Two fermions and an impurity in a one-dimensional trap

Two identical fermions A of mass 3 and an atom B of mass 2 move on a continuous line, each in a harmonic trap with ħ = ω = 1. Pairs repel by gδ(x − x′), with g(AB) = 5. E is the lowest level of even parity of the internal motion, without the centre of mass's ½.

Bounds are rounded outwards (lower ones down, upper ones up). Gaps come from the printed numbers.

In mass-scaled coordinates this is a plane oscillator, where a pair of reduced mass μ makes a δ line of strength γ = g√μ: 5√(6/5) = 5.4772 for AB. Each ordering fills a wedge of angle φ, with cos²φ = (3/2) × (6/5)/3² = 1/5 (63.435°) for AAB and cos²φ = (6/5) × (6/5)/2² = 9/25 (53.130°) for ABA. Free levels are 3, 5, 5, 7, 7, 7, 9, 9, …, and hard cores on all three pairs give 1 + 180°/63.435° in AAB, so 3 ≤ E ≤ 3.838.

In the free state with (1, 1) quanta along and across AA, √π V = 2 × 5.4772 × 12/25 ≈ 5.258, so first order estimates 3 + 5.258/√π = 5.967, beyond even the hard-core value.

Weinstein weakens each line by letting it act on only n Hermite modes. With G their free resolvent, each negative eigenvalue of 1/γ + G(ε) is a level lifted above ε. Take ε = 3.34 and the mode exp(−x²/2), which leaves 2.84 for the motion across. On one line G = Γ(−1.17)/2Γ(−0.67) = −0.7044. Between lines √π G = Σⱼ C(2j, j) 4⁻ʲ cos²ʲφ/(2j + 1 − ε):
AB and the other AB: −1/2.34 − (9/50)/0.34 + (243/5000)/1.66 + 0.0146/3.66 + 0.00459/5.66 + …, so the whole series gives G = −0.5204.
On the normalized difference of the AB modes, 1/γ + G = 0.1826 − 0.7044 + 0.5204 ≈ −0.0014. Of one free level under 3.34, none can stay, so E ≥ 3.34. At 3.39, 0.071 lifts zero of one, too few.

Rayleigh–Ritz with polynomials in each wedge's polar coordinates gives upper bounds. Gaps are relative to the shift from 3, about 0.692.
n | trial functions | lower | upper | gap | time
1 | hard cores | 3.34 | 3.84 | 72% | 30 ms
2 | 10 | 3.691 | 3.747 | 8.1% | 30 ms
4 | 36 | 3.692329 | 3.692365 | 0.0052% | 30 ms
8 | 78 | 3.6923425 | 3.6923438 | 0.00019% | 40 ms
16 | 170 | 3.69234348 | 3.69234359 | 1.6×10⁻⁵% | 80 ms
So 3.69234348 ≤ E ≤ 3.69234359.

The same methods enclose the other low levels of this symmetry.
level | free | bounds (lower at n = 8) | all cores hard
second | 5 | [5.666274, 5.666280] | 3 + 180°/63.435° ≈ 5.838 in AAB
third | 5 | [6.391778, 6.391780] | 1 + 360°/63.435° ≈ 6.675 in AAB
fourth | 7 | [7.359525, 7.359526] | 1 + 360°/53.130° ≈ 7.776 in ABA
fifth | 7 | [7.644538, 7.644555] | 5 + 180°/63.435° ≈ 7.838 in AAB
sixth | 7 | [8.360391, 8.360394] | 3 + 360°/63.435° ≈ 8.675 in AAB

Scaling all couplings:
g(AB) | lower at n = 16 | upper
0.5 | 3.2331112 | 3.2331114
2.5 | 3.5796354 | 3.5796356
10 | 3.7607942 | 3.7607945
50 | 3.8215659 | 3.8215662